Building a superpotential for a string-breaking potential for strangeonium, one function at a time

In the continuum in three dimensions, H = −2∇² + V(r), in GeV and GeV⁻¹, for two quarks of mass 0.5, with V(r) = −0.5/r + (1 − e^(−0.2r)). Bound the lowest level E with ℓ = 2 and with ℓ = 4 by factorizing H. Errors are relative to the binding energy below V(∞) = 1.

Bounds are rounded outwards (lower ones down, upper ones up). Errors come from the printed numbers, unless stated otherwise.

For ℓ = 2 and any φ(r), let A = d/dr − 3/r + φ. On reduced radial functions H = 2A†A + L, where L = V + 2(φ′ + 6φ/r − φ²), so E ≥ inf L (Barta), as A†A ≥ 0. If the solution of Au = 0 has a finite norm and energy, it gives the upper bound ⟨L⟩. Maximizing inf L is a convex problem. Of 27 candidate terms, each step adds the one that does best and can be rounded and proved in interval arithmetic, with near ties going to the shorter formula. A few of the others, picked by rank, are compared with it, using unrounded and uncertified optima. The tables give each step's bounds, L at a few radii, and the time to round and prove the lower bound. Errors are measured from the middle of the node count's interval.

1. Alone, e^(−0.02r) leaves an error of 37%. Using 1/(50 + r) instead would make it 1.6 times as large, and using 1/√r instead would make it 4.3 times as large. With φ = 0.324e^(−0.02r), L = −0.5/r + 1 + 3.888e^(−0.02r)/r − 0.01296e^(−0.02r) − 0.209952e^(−0.04r) − e^(−0.2r) ≥ 0.9815, tightest at r ≈ 10 and 32.
2. Adding r e^(−0.04r²) removes 58% of the error. That gain would be 98% as large with r/(100 + r²), 6.2% with r/√(100 + r²) and under 1% with 1/r. With φ = 0.307e^(−0.02r) − 0.026r e^(−0.04r²), L = −0.5/r + 1 + 3.684e^(−0.02r)/r − 0.01228e^(−0.02r) − 0.188498e^(−0.04r) − e^(−0.2r) − 0.364e^(−0.04r²) + 0.00416r²e^(−0.04r²) + 0.031928r e^(−0.02r(1 + 2r)) − 0.001352r²e^(−0.08r²) ≥ 0.9844, tightest at r ≈ 12 and 34.
3. Adding r e^(−0.0025r²) removes 42% of the error. That gain would be 20% as large with r/(100 + r²), under 1% with 1/√r and under 1% with a constant. With φ = 0.28e^(−0.02r) − 0.0175r e^(−0.04r²) + 0.00233r e^(−0.0025r²), φ′ = −0.0056e^(−0.02r) + 0.0007(2r² − 25)e^(−0.04r²) + 0.00001165(200 − r²)e^(−0.0025r²) and L ≥ 0.9853, tightest at r ≈ 5.8, 11 and 27.
4. Adding r/(100 + r²) removes 50% of the error. That gain would be 46% as large with r e^(−0.1r). With φ = 0.15e^(−0.02r) − 0.003r e^(−0.04r²) + 0.0027r e^(−0.0025r²) + 1.986r/(100 + r²), φ′ = −0.003e^(−0.02r) + 0.00012(2r² − 25)e^(−0.04r²) + 0.0000135(200 − r²)e^(−0.0025r²) − 1.986(10 + r)(r − 10)/(100 + r²)² and L ≥ 0.98592, tightest at r ≈ 12 and 20.
5. Adding 1/(50 + r) removes 84% of the error. That gain would be 94% as large with a constant. With φ = −0.12e^(−0.02r) + 0.0034r e^(−0.04r²) + 0.00143r e^(−0.0025r²) + 3.128r/(100 + r²) + 10.348/(50 + r), φ′ = 0.0024e^(−0.02r) + 0.000136(25 − 2r²)e^(−0.04r²) + 0.00000715(200 − r²)e^(−0.0025r²) − 3.128(10 + r)(r − 10)/(100 + r²)² − 10.348/(50 + r)² and L ≥ 0.98644, tightest at r ≈ 9.6, 13 and 25.

A validated node count gives 0.98653696 < E < 0.98653697.
step | lower | error | upper | error | L(5) | L(9.7) | L(16) | L(26) | L(50) | time
1 | 0.9815 | 37% | u ∉ L² | – | 1.0521 | 0.9818 | 0.9843 | 0.9822 | 0.9854 | 10 ms
2 | 0.9844 | 16% | u ∉ L² | – | 0.9863 | 0.9861 | 0.9869 | 0.9856 | 0.9870 | 30 ms
3 | 0.9853 | 9.2% | u ∉ L² | – | 0.9880 | 0.9857 | 0.9870 | 0.9854 | 0.9892 | 60 ms
4 | 0.98592 | 4.6% | u ∉ L² | – | 0.98713 | 0.98607 | 0.98602 | 0.98646 | 0.99115 | 80 ms
5 | 0.98644 | 0.72% | 0.9865396 | 0.020% | 0.987126 | 0.986446 | 0.986485 | 0.986445 | 0.987456 | 0.2 s

Refitting without one term multiplies the final unrounded error by 3.0 (e^(−0.02r)), 2.2 (r e^(−0.04r²)), 9.0 (r e^(−0.0025r²)), 11 (r/(100 + r²)) and 6.4 (1/(50 + r)). At step 5 the dual optimum (uncertified), the lowest-energy distribution that these terms can't rule out, puts probabilities 0.015, 0.285, 0.227 and 0.473 at r ≈ 3.60, 9.58, 13.0 and 24.9. Its ⟨r⟩ ≈ 17.5 and ⟨V⟩ ≈ 0.895 compare with the true 17.6 and 0.894.

For ℓ = 4, L = V + 2(φ′ + 10φ/r − φ²).

1. Alone, 1/√r leaves an error of 11%. Using 1/(50 + r) instead would make it 2.0 times as large, and using 1/r instead would make it 2.2 times as large. With φ = 0.36/√r, L = 6.84/r^(3/2) − 0.7592/r + 1 − e^(−0.2r) ≥ 0.99861, tightest at r ≈ 180. Here u = r⁵ exp(−0.72√r).
2. Adding 1/(50 + r) removes 95% of the error. That gain would be 97% as large with r/(2500 + r²). With φ = 0.92/√r − 10.015/(50 + r), L = 17.48/r^(3/2) − 2.1928/r + 1 − e^(−0.2r) − 200.3/(r(50 + r)) + 36.8552/(√r (50 + r)) − 180.57045/(50 + r)² ≥ 0.998743, tightest at r ≈ 100 and 230. Here u = r⁵ (50 + r)^(10.015) exp(−1.84√r).
3. Adding r e^(−0.02r) removes 88% of the error. That gain would be 98% as large with e^(−0.01r). With φ = 1.059/√r − 12.761/(50 + r) + 0.0003155r e^(−0.02r), φ′ = −0.5295/r^(3/2) + 12.761/(50 + r)² + 0.00000631(50 − r)e^(−0.02r) and L ≥ 0.99874912, tightest at r ≈ 170 and 270.

A validated node count gives 0.9987499787 < E < 0.9987499788.
step | lower | error | upper | error | L(90) | L(150) | L(210) | L(290) | L(400) | time
1 | 0.99861 | 11% | 0.998811 | 4.9% | 0.99958 | 0.99866 | 0.99863 | 0.99877 | 0.99896 | 10 ms
2 | 0.998743 | 0.56% | 0.99875027 | 0.023% | 0.9987479 | 0.9987514 | 0.9987441 | 0.9987500 | 0.9987935 | 40 ms
3 | 0.99874912 | 0.069% | 0.998750000 | 0.0017% | 0.99874934 | 0.99874938 | 0.99874932 | 0.99874930 | 0.9987602 | 90 ms

At step 3 the dual optimum (uncertified), the lowest-energy distribution that these terms can't rule out, puts probabilities 0.0004, 0.0423, 0.4545 and 0.5028 at r ≈ 13.2, 92.9, 172 and 275. Its ⟨r⟩ ≈ 220 and ⟨V⟩ ≈ 0.997 compare with the true 220 and 0.997.

These factorizations alone put the excitation energy between 0.01220 and 0.01231.